Two qubits with antisymmetric exchange, and one mode with rotating-wave coupling

With Pauli matrices X, Y, Z and an untruncated oscillator a, in units of a's quantum,
H = 0.5Z₁ + Z₂ − 0.25(X₁Z₂ − Z₁X₂) + a†a + [(0.6(X₁ − X₂) − 0.6i(Y₁ − Y₂))a† + h.c.].
Bound the ground energy E from below, by sums of squares and by constraints on the ground state's moments.

Bounds are rounded outwards (lower ones down, upper ones up). Gaps and percentages come from the printed numbers, unless stated otherwise.

H is real. A Ritz state with up to 6 quanta gives E ≤ −2.22948166, which is S ≈ 0.640 below the uncoupled level at −1.5898. Dropping the square A†A with A = 0.6(X₁ − X₂) − 0.6i(Y₁ − Y₂) + a leaves −1.44 − 0.22Z₁ + 0.28Z₂ + 0.72(X₁X₂ + Y₁Y₂) − 0.25(X₁Z₂ − Z₁X₂), so E ≥ −3.1103, a gap of 1.4 S.

Any other squares A†A may be dropped too, if what remains acts on the qubits alone. Letting A combine a, a† and qubit operators of the same symmetry gives −2.4858, closing 71% of that gap. Further terms in A, the best pair first, with the runners-up in brackets:
Z₁a and Z₁a†: −2.2324, 99.7% closed (in their place, the pair with Z₁Z₂a would reach about −2.2340 and that with Z₂a −2.2569).

Pruned and rounded, such a certificate is H = R + Σ Qᵢⱼvᵢ†vⱼ, with Q positive semidefinite and given by its lower triangle:
v = (X₁, iY₁, Z₁, X₂, iY₂, X₁Z₂, iY₁Z₂, a, a†, Z₁a, Z₁a†),
Q = [0.494; −0.187, 0.135; 0.135, 0.029, 0.143; −0.245, 0.24, 0.123, 0.472; 0.181, −0.227, −0.156, −0.466, 0.474; −0.045, −0.01, −0.047, −0.041, 0.052, 0.018; −0.174, 0.056, −0.061, 0.062, −0.038, 0.02, 0.065; 0.415, −0.321, −0.099, −0.596, 0.573, 0.033, −0.12, 0.788; 0.185, −0.033, 0.099, −0.004, −0.027, −0.033, −0.072, 0.057, 0.094; −0.156, 0.037, −0.072, 0.025, 0, 0.024, 0.059, −0.072, −0.072, 0.059; 0.156, −0.037, 0.072, −0.025, 0, −0.024, −0.059, 0.072, 0.072, −0.057, 0.059].
Expanding reproduces H's terms with oscillators, for example:
X₁a: 0.415 + 0.185 + 0.037 − 0.037 = 0.6
iY₁a: 0.156 + 0.156 + 0.321 − 0.033 = 0.6
X₂a: −0.596 − 0.004 = −0.6
iY₂a: −0.573 − 0.027 = −0.6
a†a: 0.788 + 0.094 + 0.059 + 0.059 = 1
a: −0.072 + 0.072 = 0
Z₁a: −0.099 + 0.099 = 0
X₁Z₂a: 0.033 − 0.033 + 0.059 − 0.059 = 0
iY₁Z₂a: −0.024 − 0.024 + 0.12 − 0.072 = 0
Z₁X₂a: 0.025 − 0.025 = 0
What remains is R = −1.954 − 0.058X₁ + 0.022Z₁ + 0.046Z₂ + 0.386X₁X₂ − 0.128X₁Z₂ + 0.33Y₁Y₂ + 0.004Z₁X₂ − 0.368Z₁Z₂, whose lowest eigenvalue gives E ≥ −2.418. This short version closes 79% of the first gap.

Allowing every A that is linear in the oscillator is the same as minimizing ⟨H⟩ over moments of degree 2 with all ⟨A†A⟩ ≥ 0, and gives −2.2294912. An eigenstate also has ⟨[H, O]⟩ = 0, which that optimum violates. Of the most violated cases, these four gain most, with shares from unrounded bounds:
[H, X₁a] = −0.6 − 0.6Z₁ + 0.6X₁X₂ − 0.6iX₁Y₂ − X₁a + iY₁a + 0.5iY₁X₂a + 1.2(Z₁a² − Z₁a†a) has the mean −0.0027. Imposed alone, it closes 12% of what is left.
[H, X₁Z₂a] = −0.6Z₂ − 0.6(X₁X₂ + Z₁Z₂) + 0.6iX₁Y₂ − X₁Z₂a + iY₁Z₂a + 1.2(X₁X₂a² − X₁X₂a†a + Z₁Z₂a² − Z₁Z₂a†a) + 1.2i(X₁Y₂a² + X₁Y₂a†a) has the mean 0.0028. Imposed alone, it closes 7.3% of what is left.
[H, iY₁a] = −0.6 − 0.6Z₁ + 0.6iY₁X₂ + 0.6Y₁Y₂ + X₁a − iY₁a + 0.5(X₁X₂a + Z₁Z₂a) − 1.2(Z₁a² + Z₁a†a) has the mean 0.0028. Imposed alone, it closes 6.3% of what is left.
[H, iY₁Z₂a] = −0.6Z₂ − 0.6iY₁X₂ − 0.6(Y₁Y₂ + Z₁Z₂) + 0.5Z₁a + X₁Z₂a − iY₁Z₂a + 1.2i(Y₁X₂a² − Y₁X₂a†a) − 1.2(Y₁Y₂a² + Y₁Y₂a†a + Z₁Z₂a² + Z₁Z₂a†a) has the mean −0.0028. Imposed alone, it closes 4.2% of what is left.
A ground state has ⟨O†[H, O]⟩ ≥ 0 as well, since O cannot lower its energy. One case limits the fourth moment:
O = a²: ⟨1.2(X₁a†²a − X₂a†²a) − 1.2i(Y₁a†²a − Y₂a†²a) + 2a†²a²⟩ ≤ 0.

In the table O runs over the products whose commutator fits the degree, and ⟨Oᵢ†[H, Oⱼ]⟩ is a positive matrix. A row keeps the bound from a subset of its constraints if that came out higher.
constraints | moments | lower bound | gap/S | time
degree 2: squares | 51 | −2.2294912 | 1.5e-5 | 10 ms
and [H, O] | 51 | −2.2294857 | 6.3e-6 | 20 ms
and O†[H, O] | 51 | −2.2294846 | 4.6e-6 | 40 ms
degree 4: squares alone | 125 | −2.2294912 | 1.5e-5 | 90 ms
and O†[H, O] for O = a² | 125 | −2.22948234 | 1.1e-6 | 50 ms
and [H, O] | 125 | −2.22948186 | 3.1e-7 | 70 ms
and O†[H, O] | 125 | −2.22948186* | 3.1e-7 | 0.3 s
*Proved, but the solver was too inaccurate to tell whether these constraints give more.
Squares of degree 4 alone gain nothing, as their quartic terms cannot cancel. The solver's residuals are bounded with the ground state's ‖aᵏψ‖ ≤ 2.4ᵏ, which follows from taking those powers for O. Maximizing ⟨H⟩ under the last row's constraints gives E ≤ −2.229415 with no trial state.

With ⟨H⟩ held below the Ritz bound, the sixth row encloses these moments of the equal mixture of ground states:
moment | first row's optimum (uncertified) | proved
⟨Z₁⟩ | −0.312 | [−0.3125, −0.3123]
⟨Z₂⟩ | −0.623 | [−0.6235, −0.6234]
⟨X₁Z₂⟩ | 0.537 | [0.5364, 0.5366]
⟨Z₁X₂⟩ | −0.304 | [−0.3043, −0.3042]
⟨X₁a⟩ | −0.686 | [−0.6868, −0.6867]
⟨iY₁a⟩ | −0.373 | [−0.3722, −0.3721]
⟨X₂a⟩ | 0.535 | [0.5356, 0.5357]
⟨iY₂a⟩ | 0.290 | [0.2897, 0.2898]
⟨a²⟩ | 0.335 | [0.3362, 0.3364]